Frustrating spins 1/2 on a 12-site fragment of the face-centred cubic lattice

All 12 sites have spin s = 1/2. H = Σ J Sᵢ·Sⱼ over 18 bonds:
J = 1 on 1–3, 1–4, 2–3, 4–6, 4–7, 4–8, 5–6, 5–7, 5–9, 5–11, 9–12, 10–12
J = x on 4–5, 6–8, 6–11, 7–8, 7–11, 8–11
As x rises from 0, bound the first point x* at which the ground state's total spin changes.

Bounds are rounded outwards (lower ones down, upper ones up), and the intercepts and slopes of the states' lines are rounded up. Percentages come from the printed bounds.

Write H = A + xB. For x ≤ 0, Lieb–Mattis applies to the sublattices {1,2,6…11} and {3,4,5,12}, of spins 8×1/2 = 4 and 4×1/2 = 2, so S = 2. Let E be the lowest energy with S = 2, and F that of the other 6 sectors. Certified diagonalization (<0.1 s) gives, at x = 0:
S | multiplets | energy ≥ | slope ⟨B⟩ ≤
0 | 132 | −4.375 | 0.061
1 | 297 | −4.637 | 0.977
2 | 275 | −4.835 | 1.315
3 | 154 | −3.478 | 1.326
4 | 54 | −2.073 | 1.303
5 | 11 | 0.189 | 1.423
The one sector left out has energy ≥ 2.999.

Split B into solvable pieces, with S(…) summing spins:
  0.5 S(6,7)·S(8,11) ≥ −0.5×1×(1 + 1) = −1
  0.25 S(6,8,11)² ≥ 0.25×(1/2)×(3/2) = 0.1875; likewise S(7,8,11)²
  S₄·S₅ ≥ −(1/2)×(1/2 + 1) = −0.75
Pairs in several pieces get their full J: 2×0.5 = 1 on 6–8, 8–11 (and pairs equivalent by symmetry). Subtract the squares' s(s+1) terms, 1.5×0.75 = 1.125. So B ≥ −1 + 2×0.1875 − 0.75 − 1.125 = −2.5. By Weyl, F ≥ −4.637 − 2.5x while E's state at x = 0 gives E ≤ −4.834 + 1.315x, so x* ≥ 0.197/3.815 ≥ 0.0516.

E and F are concave, so they lie above their chords and below their states' lines ⟨A⟩ + x⟨B⟩. The spin holds while one of E's lines is under F's chords, and has changed once one of F's lines is under E's chords. A coarse scan first finds the spin changed at x = 0.5, so start there.
x = 0.5: E ≥ −4.247 with line −4.706 + 0.92x, and F ≥ −4.788 (S = 1) with line −4.423 − 0.727x.
  −4.834 + 1.315x minus F's chord is −0.197 at 0 and 0.6115 at 0.5, so x* ≥ 0.5×0.197/0.8085 ≥ 0.121.
  −4.423 − 0.727x minus E's chord is 0.412 at 0 and −0.5395 at 0.5, so x* ≤ 0.5×0.412/0.9515 ≤ 0.217.
x = 0.15: E ≥ −4.641 with line −4.829 + 1.258x, and F ≥ −4.58 (S = 1) with line −4.539 − 0.267x.
  [0, 0.15] is safe: at worst, at 0.15, −4.640 < −4.580.
  −4.829 + 1.258x minus F's chord is −0.0603 at 0.15 and 0.588 at 0.5, so x* ≥ 0.15 + 0.35×0.0603/0.6483 ≥ 0.182.
  −4.539 − 0.267x minus E's chord is 0.06195 at 0.15 and −0.4255 at 0.5, so x* ≤ 0.15 + 0.35×0.06195/0.48745 ≤ 0.195.
x = 0.2: E ≥ −4.5787 with line −4.8248 + 1.2312x, and F ≥ −4.5985 (S = 1) with line −4.5064 − 0.46x.
  −4.8248 + 1.2312x minus F's chord is −0.06012 at 0.15 and 0.01994 at 0.2, so x* ≥ 0.15 + 0.05×0.06012/0.08006 ≥ 0.1875.
  −4.5064 − 0.46x minus E's chord is 0.0656 at 0.15 and −0.0197 at 0.2, so x* ≤ 0.15 + 0.05×0.0656/0.0853 ≤ 0.1885.
x = 0.188: E ≥ −4.5935 with line −4.8261 + 1.2378x, and F ≥ −4.5931 (S = 1) with line −4.5129 − 0.4264x.
  [0.15, 0.188] is safe: at worst, at 0.188, −4.5933 < −4.5931.
  −4.8261 + 1.2378x minus F's chord is −0.0002936 at 0.188 and 0.01996 at 0.2, so x* ≥ 0.188 + 0.012×0.0002936/0.0202536 ≥ 0.1881.
  −4.5129 − 0.4264x minus E's chord is 0.0004368 at 0.188 and −0.01948 at 0.2, so x* ≤ 0.188 + 0.012×0.0004368/0.0199168 ≤ 0.1883.

So 0.1881 ≤ x* ≤ 0.1883. The width is 0.11% of the lower end, and Weyl's bound reached 27% of that end. To first order in x, S = 0 would cross at (−4.375 + 4.835)/(1.315 − 0.061) ≈ 0.367. Classical spins start to cant near 0.157. Further diagonalization finds a ground state with S = 1 at x = 0.189 and 0.5; S = 0 at x = 1, 1.5, 2, 3, 5 and 10.